Anharmonic zero-point energy of fluoroalumane

In dimensionless normal coordinates q ∈ ℝ⁶, without rotational and Coriolis terms, model fluoroalumane (SMILES [F][AlH2]) by H = Σωᵢ(pᵢ² + qᵢ²)/2 + V₃ + V₄ + 2Σqᵢ⁶, with pᵢ = −i∂ᵢ. In cm⁻¹, ω₁ = 1981 (Al–H stretch), ω₂ = 1969 (Al–H stretch), ω₃ = 838 (Al–F stretch), ω₄ = 770 (bend), ω₅ = 628 (bend) and ω₆ = 555 (bend), and

V₃ = −368q₁²q₂ − 144q₁q₃q₆ + 178q₁q₄q₆ − 124q₂³ − 81q₂q₃q₄ + 53q₂q₄² + 140q₂q₅² + 138q₂q₆² − 33q₃³ − 41(q₃²q₄ + q₃q₄²),
V₄ = 11(q₁⁴ + q₅²q₆²) + 62q₁²q₂² − 11q₁²q₃² − 21q₁²q₄² − 45q₁²q₅² − 38q₁²q₆² + 82q₁q₂q₃q₆ − 112q₁q₂q₄q₆ + 10q₂⁴ − 10q₂²q₃² − 20q₂²q₄² − 42q₂²q₅² − 40q₂²q₆² + 2.4(q₃⁴ + q₃²q₅²) + 8.4q₃²q₄² + 8.5q₃²q₆² + 1.3q₄⁴ + 5.1q₄²q₅² + 15q₄²q₆² + 6.1q₅⁴ + 5.9q₆⁴.

These are the leading terms, rounded, of a fit to B3LYP/def2-TZVPP gradients, and the sextic wall is added by hand. Bound the lowest eigenvalue E. All claims are about this model, not about experiment.

Bounds, including any figure marked "at least", are rounded outwards (lower ones down, upper ones up), and the threshold for t is rounded up. Widths and percentages come from the printed numbers.

The wall is needed. Without it, the potential along q = t(0, 1, 0, 1, 0, 0) is 1369.5t² − 71t³ − 8.7t⁴, negative beyond t = 9.12, so a wave packet moved out there has arbitrarily low energy.

The harmonic ground state has energy 3370.5, plus ¾(11 + 10 + 2.4 + 1.3 + 6.1 + 5.9) + ¼(62 − 11 − 21 − 45 − 38 − 10 − 20 − 42 − 40 + 8.4 + 2.4 + 8.5 + 5.1 + 15 + 11) = −1.125 from V₄ and 22.5 from the wall. So E ≤ 3391.875. At second order, V₃'s mean slopes lower this by 204.5²/3938 + 70²/1676 + 20.5²/1540 = 13.82, and its three-quantum states by 13.80 (5.71 from q₁²q₂). The result, 3364.26, is no bound.

For polynomials Wᵢ(q), ‖(∂ᵢ + Wᵢ)ψ‖² ≥ 0 says that pᵢ² ≥ ∂ᵢWᵢ − Wᵢ². So E ≥ L if the potential plus Σωᵢ(∂ᵢWᵢ − Wᵢ²)/2 − L is a sum of squares. A semidefinite program finds W and Gram matrices of sizes 36, 26, 14 and 8, which are then made exact and checked. The slack is the distance from L to the best upper bound, 3364.47, relative to the 27.4 by which the harmonic state lies above that.

terms in Wᵢ | coefficients | L | slack | time
linear | 17 | 1628.9 | 6330% | 800 ms
linear, and qᵢ², qᵢ³ | 26 | 2452.8 | 3330% | 600 ms
any quadratic (without qᵢ³) | 62 | 2425.0 | 3430% | 700 ms
cubic in qᵢ and one other mode | 102 | 3224.6 | 510% | 600 ms
any cubic | 174 | 3351.9 | 46% | 1.4 s

Ritz's method gives E ≤ 3377.76 with up to 2 quanta (28 states), 3364.66 with up to 4 quanta (210 states), 3364.51 with up to 6 quanta (924 states) and 3364.47 with up to 10 quanta (8008 states).

The last certificate's largest terms are

W₁ ≈ 0.997q₁ − 0.125q₁q₂ + 0.044q₄q₆ − 0.035q₃q₆
W₂ ≈ 0.991q₂ − 0.086 − 0.062q₂² − 0.056q₁²
W₃ ≈ 1.004q₃ − 0.056 − 0.044q₁q₆ − 0.038q₃²
W₄ ≈ 1.004q₄ + 0.057q₁q₆ + 0.036q₂q₄ − 0.033q₃q₄
W₅ ≈ 1.011q₅ + 0.102q₂q₅ − 0.046q₁²q₅ − 0.026q₂²q₅
W₆ ≈ 0.982q₆ + 0.126q₂q₆ + 0.084q₁q₄ − 0.067q₁q₃

To first order, −368q₁²q₂ calls for 2·(−368)/5931 = −0.12 as the coefficient of q₁q₂ in W₁; the optimum has −0.13. The dual program is a relaxation: it minimizes the energy over moments of q that obey just these inequalities. The next table gives the fall in L when one Wᵢ alone is kept linear, and uncertified moments for linear W / cubic W / the best Ritz state.

mode | loss | ⟨q⟩ | ⟨q²⟩ | ⟨q⁴⟩
1 (1981) | 150 | 0 | 1.041 / 0.516 / 0.510 | 11.33 / 0.77 / 0.78
2 (1969) | 170 | −0.249 / 0.104 / 0.102 | 1.112 / 0.529 / 0.522 | 12.77 / 0.82 / 0.82
3 (838) | 17 | 0.072 / 0.081 / 0.078 | 1.263 / 0.506 / 0.499 | 10.59 / 0.77 / 0.74
4 (770) | 3.7 | −0.034 / 0.027 / 0.026 | 1.482 / 0.500 / 0.492 | 16.93 / 0.75 / 0.72
5 (628) | 4.2 | 0 | 1.091 / 0.500 / 0.492 | 12.46 / 0.76 / 0.71
6 (555) | 4.3 | 0 | 1.660 / 0.494 / 0.486 | 28.84 / 0.76 / 0.69

Of the first row's slack, the second row (one-mode terms) removes 47%, and the fourth (those and pairs of modes) 92%. For this model of fluoroalumane, 3351.9 ≤ E ≤ 3364.47, a width of 0.37% of E. The harmonic value 3370.5 is too high by at least 6.0, and the second-order one is not excluded. With the wall raised from 2, the same methods give [3379, 3405] (width 26) at 6 and [3460, 3515] (width 55) at 20.

Gaps and ratios use the printed bounds unless stated. Intermediate decimals and uncertified values are each rounded from full precision. The final lower bound is the row 'any cubic', and needs its whole certificate, not just the terms printed.